Particular solutions in a convex quadrilateral

The vertices are A(0, 0), B(4, 1), C(2, 3) and D(1, 3), anticlockwise. Enclose the lowest eigenvalues of the continuum −∇² with hard walls.

Bounds are rounded outwards (lower ones down, upper ones up), and the relative error ε is rounded up.

In polar coordinates about a corner, with θ = 0 on the next side and continuous across the polygon, write [ν] = J_ν(1.84r) sin νθ. If ν is a multiple of 180°/angle, this vanishes on both adjacent sides. The sum u of the terms below solves −∇²u = 1.84²u exactly, and is fitted to be small on the walls. Every fit starts from an accurate finite-element estimate of the level.

corner | angle | terms | r, θ at (1.8, 1.6) | value there
A | 57.53° | 13.2[3.129] − 0.99[6.258] | 2.408, 27.6° | 5.636
B | 59.04° | −11.2[3.049] − 1.34[6.098] | 2.280, 29.7° | −4.836
C | 135° | 2.16[4/3] − 3.36[8/3] + 8.99[4] − 7.02[16/3] − 0.96[20/3] − 4.07[8] | 1.414, 81.9° | 1.201
D | 108.43° | −1.34[1.660] + 2.44[3.320] + 15.8[4.980] − 9.05[6.640] | 1.612, 48.2° | −1.007

side | u at its midpoint, corner by corner | proved bound on its size along the side
AB | −0.0671 + 0.0570 = −0.0101 | 0.017
BC | −0.5617 + 0.5648 = 0.0031 | 0.0041
CD | 0.7958 − 0.7920 = 0.0038 | 0.020
DA | 0.4725 − 0.4826 = −0.0101 | 0.020

On the disc of radius 1.1 about (1.8, 1.6), the angular mean of u is 0.994 J₀(1.84r), whose square integrates to 0.994²π×1.1²(J₀² + J₁²), with J₀ = 0.210 and J₁ = 0.575 at the rim. So ‖u‖ ≥ 1.18. Then ε = (wall maximum)√area/‖u‖ ≤ 0.020√6.5/1.18 ≤ 0.044, and Moler–Payne puts a level between 1.84²/(1 ± ε), in [3.24, 3.55]. It is λ₁, since finite elements prove λ₂ ≥ 7.53. Longer sums, with the wavenumber refitted, give:

terms | relative error ε | lower | upper | time
16 | 0.021 | 3.29 | 3.45 | 0.1 s
24 | 0.0030 | 3.359 | 3.380 | 0.1 s
32 | 0.00020 | 3.3690 | 3.3705 | 0.2 s
40 | 1.7×10⁻⁵ | 3.36971 | 3.36983 | 0.2 s
48 | 1.2×10⁻⁶ | 3.3697648 | 3.3697730 | 0.3 s

With one corner left out and all 32 terms placed at the others, ε is 0.015 without C (ν = 4/3), 0.0033 without B (ν = 3.049), 0.0033 without D (ν = 1.660) and 0.0012 without A (ν = 3.129).

Higher levels are enclosed in the same way, and numbered by finite-element bounds on their neighbours.

level | the one before ≤ | the next ≥ | ε, 48 terms | enclosure
2 | 3.37 | 8.27 | 2.1×10⁻⁶ | 7.604179 to 7.604212
3 | 7.61 | 13.1 | 1.1×10⁻⁵ | 8.35710 to 8.35729
4 | 8.36 | 14.0 | 2.6×10⁻⁶ | 13.381872 to 13.381943